A quantum dot of six unit cubes in two layers

Layer 1:
· A ·
B C D

Layer 2:
· · ·
E · F

Layers are stacked along z, with x to the right and y up the page. Bound the lowest eigenvalue λ of the continuum −∇² in the union of A to F, with ψ = 0 on its surface. Is the seven-point finite-difference eigenvalue a bound here?

Bounds are rounded outwards (lower ones down, upper ones up). Gaps come from the printed bounds.

Enlarging the dot lowers λ, so the enclosing 3×2×2 box gives λ ≥ π²(1/9 + 1/4 + 1/4) ≥ 6.031. The ball of the same volume 6, with a radius just under 1.1273, lies lower too (Faber–Krahn), so λ ≥ π²/1.1273² ≥ 7.766. Along a wall-to-wall chord of length ℓ, the kinetic energy is at least π²/ℓ² per unit probability. Summed over the axis-parallel chords through a point, 1/ℓ² is 1/9 + 1/4 + 1 = 49/36 in B, C and D; 1/4 + 1 + 1 = 9/4 in A, E and F. So λ ≥ 49π²/36 ≥ 13.43.

A plane section, which costs at least its own lowest level (certified separately), can replace two of the chords. Each cube then pays for its section and for the chord normal to it.

normal | sections and their lower bounds | a cheapest cube | λ ≥
x | AC, BE, DF 12.33 | B: 12.33 + π²/9 | 13.42
y | BCDEF 8.98; A 19.73 | C: 8.98 + π²/4 | 11.44
z | ABCD 8.10; E, F 19.73 | B: 8.10 + π²/4 | 10.56

The inscribed 3×1×1 box BCD gives λ ≤ 19π²/9 ≤ 20.84. A better trial state mixes the normalized ground states of four boxes, each extended by zero: u₁ on BCD (3×1×1, level 20.84), u₂ on AC (1×2×1, level 22.21), u₃ on BE (1×1×2, level 22.21) and u₄ on DF (1×1×2, level 22.21). Where they overlap, (∫uᵢuⱼ, ∫∇uᵢ·∇uⱼ) is (0.429, 5.78) for u₁u₂; (0.214, 2.89) for u₁u₃ and u₁u₄. These are rounded to the safe side, and ψ = 10u₁ + 6u₂ + 3u₃ + 3u₄ has ∫ψ² ≥ 231.16 and ∫|∇ψ|² ≤ 4323.74, so λ ≤ 18.71.

Hersch's method gives each shared face its own number p, and adds p∫ψ² over that face to the energy on one side and −p∫ψ² on the other, which changes nothing in total. Each cube then separates into intervals with these Robin coefficients at their ends (∞ at walls), and λ is at least the lowest cube's level. The table gives each interval's two coefficients and its ground state, with rounded constants and coordinates measured within the cube, and adds up the exact levels, each rounded down.

cube | x ends: ground state | y | z | level ≥
A | (∞, ∞): sin(πx) | (−1.9, ∞): sinh(1.80(1−y)) | (∞, ∞): sin(πz) | 9.86 − 3.24 + 9.86 = 16.48
B | (∞, −0.6): sin(1.05x) | (∞, ∞): sin(πy) | (∞, 1.9): sin(2.27z) | 1.10 + 9.86 + 5.14 = 16.10
C | (0.6, 0.6): cos(1.04x − 0.52) | (∞, 1.9): sin(2.27y) | (∞, ∞): sin(πz) | 1.08 + 5.14 + 9.86 = 16.08
D | (−0.6, ∞): sin(1.05(1−x)) | (∞, ∞): sin(πy) | (∞, 1.9): sin(2.27z) | 1.10 + 9.86 + 5.14 = 16.10
E | (∞, ∞): sin(πx) | (∞, ∞): sin(πy) | (−1.9, ∞): sinh(1.80(1−z)) | 9.86 + 9.86 − 3.24 = 16.48
F | (∞, ∞): sin(πx) | (∞, ∞): sin(πy) | (−1.9, ∞): sinh(1.80(1−z)) | 9.86 + 9.86 − 3.24 = 16.48

Hence λ ≥ 16.08, set by C, which beats the planes' 13.42. Subdividing tightens this. Each row below uses the optimal p on its grid for the lower bound, and Rayleigh–Ritz with piecewise triquadratic functions for the upper one. Graded parts grow as 1:3:5 from both ends.

parts per side | numbers p | functions | lower | upper | gap/upper | time
1 | 5 | 11 | 16.18 | 17.76 | 8.9% | 9 ms
2 equal | 92 | 207 | 16.45 | 17.52 | 6.1% | 30 ms
4 equal | 944 | 2303 | 16.88 | 17.36 | 2.8% | 0.1 s
4 graded | 944 | 2303 | 17.01 | 17.34 | 1.9% | 0.1 s
6 graded | 3420 | 8591 | 17.14 | 17.31 | 0.98% | 0.7 s

On a box, the seven-point Laplacian always underestimates λ. On this region it gives, in floating point:

spacing | inner points | eigenvalue | verdict
1/2 | 11 | 15.70 | too low
1/3 | 68 | 16.82 | too low
1/4 | 207 | 17.14 | inside the enclosure
1/6 | 875 | 17.31 | inside the enclosure
1/8 | 2303 | 17.35 | too high
1/12 | 8591 | 17.35 | too high

It errs on both sides, so it is no bound of either kind.